Three to six bosons with a Morse potential: energy bounds

N bosons move in the three-dimensional continuum at zero total momentum, with H = Σpᵢ²/2m + Σv(rᵢⱼ) and
v(r) = 30 exp(−2r) − 7 exp(−r).
Units are ħ = m = 1. Bound the ground-state energy E for N = 3 to 6, and decide which clusters are stable.

Bounds and ranges are rounded outwards (lower ends down, upper ends up), with pair levels rounded down, and ⟨h⟩ and its terms up. Percentages come from the printed numbers, and those after ≤ are rounded up.

Pair bounds. E is at least the number of pairs times the lowest level of h = −a∇² + v. Dropping each pair's overall motion gives a = 1/(N − 1); the Hall–Post identity Σ(pᵢ − pⱼ)² = NΣpᵢ² − (Σpᵢ)² drops nothing and gives a = 2/N. From above, exp(−Σrᵢⱼ²/2Ns) gives each pair ⟨h⟩ = 3a/4s + ⟨v⟩. Percentages are gaps to the best upper bound, relative to its size.

N = 3. With a = 0.5, E ≥ 3 × (−0.0815) = −0.2445 (87%); with a ≈ 0.6667, E ≥ 3 × (−0.0533) = −0.1599 (22%, 0.05 s). At s = 12.3, E ≤ 3 × (0.04066 − 0.05399) = −0.03999; a function of Σrᵢⱼ² reaches −0.05054.

N = 4. With a ≈ 0.3333, E ≥ 6 × (−0.1228) = −0.7368 (100%); with a = 0.5, E ≥ 6 × (−0.0815) = −0.4890 (33%, 0.03 s). At s = 10.2, E ≤ 6 × (0.03677 − 0.06128) = −0.14706; a function of Σrᵢⱼ² reaches −0.15632.

N = 5. With a = 0.25, E ≥ 10 × (−0.1514) = −1.5140 (106%); with a = 0.4, E ≥ 10 × (−0.1042) = −1.0420 (42%, 0.03 s). At s = 9.28, E ≤ 10 × (0.03233 − 0.06455) = −0.32220; a function of Σrᵢⱼ² reaches −0.33356.

N = 6. With a = 0.2, E ≥ 15 × (−0.1726) = −2.5890 (112%); with a ≈ 0.3333, E ≥ 15 × (−0.1228) = −1.8420 (50%, 0.02 s). At s = 8.72, E ≤ 15 × (0.02867 − 0.06645) = −0.56670; a function of Σrᵢⱼ² reaches −0.58252.

Upper bounds from sums of K Gaussians exp(−Σcᵢⱼrᵢⱼ²), symmetrized as needed:
system | K | E ≤ | gap to the best lower bound | time
N = 3 | 1 | −0.0400 | 92% | 0.03 s
N = 3 | 4 | −0.1299 | 23% | 0.2 s
N = 3 | 12 | −0.1310 | 22% | 0.7 s
N = 3 | 32 | −0.1310 | 22% | 5.9 s
N = 4 | 1 | −0.1471 | 93% | 0.03 s
N = 4 | 4 | −0.3643 | 34% | 0.8 s
N = 4 | 10 | −0.3685 | 33% | 4.2 s
N = 4 | 24 | −0.3687 | 33% | 27 s
N = 5 | 1 | −0.3222 | 98% | 0.09 s
N = 5 | 2 | −0.6626 | 52% | 2.1 s
N = 5 | 6 | −0.7336 | 42% | 20 s
N = 5 | 14 | −0.7362 | 42% | 90 s
N = 6 | 1 | −0.566 | 104% | 0.8 s
N = 6 | 2 | −1.080 | 62% | 26 s
N = 6 | 4 | −1.187 | 54% | 82 s
N = 6 | 7 | −1.224 | 50% | 260 s
Temple's inequality is not used, as it needs ⟨H²⟩, which for this potential and these states was not available in closed form.

Uncertified moments, in h's lowest level / in the last trial state:
N | ⟨T⟩ | rms r | R: probability of r < R
3 | 0.2830 / 0.2565 | 4.717 / 4.851 | 2.2: 0.100 / 0.091; 3.8: 0.487 / 0.436; 8.1: 0.950 / 0.948
4 | 0.6058 / 0.5058 | 3.984 / 4.316 | 2.1: 0.107 / 0.094; 3.4: 0.495 / 0.403; 6.5: 0.949 / 0.924
5 | 1.021 / 0.7997 | 3.623 / 4.089 | 2: 0.099 / 0.088; 3.2: 0.504 / 0.381; 5.7: 0.947 / 0.890
6 | 1.517 / 1.100 | 3.404 / 3.991 | 2: 0.109 / 0.095; 3: 0.481 / 0.339; 5.3: 0.951 / 0.861
Dividing ⟨h⟩'s excess by h's even-parity gap bounds the chance that a pair is outside that level: (−0.04366 + 0.0533)/0.0533 ≤ 19% for N = 3, (−0.06145 + 0.0815)/0.0815 ≤ 25% for N = 4, (−0.07362 + 0.1042)/0.1042 ≤ 30% for N = 5 and (−0.08160 + 0.1228)/0.1228 ≤ 34% for N = 6.

Results. Two particles have energy in [−0.019225, −0.019224]. For N = 3, −0.1599 ≤ E ≤ −0.1310: it is 0.111 to 0.141 below its lowest break-up threshold. For N = 4, −0.4890 ≤ E ≤ −0.3687: it is 0.20 to 0.36 below its lowest break-up threshold. For N = 5, −1.0420 ≤ E ≤ −0.7362: it is 0.24 to 0.68 below its lowest break-up threshold. For N = 6, −1.8420 ≤ E ≤ −1.224: it is 0.18 to 1.11 below its lowest break-up threshold.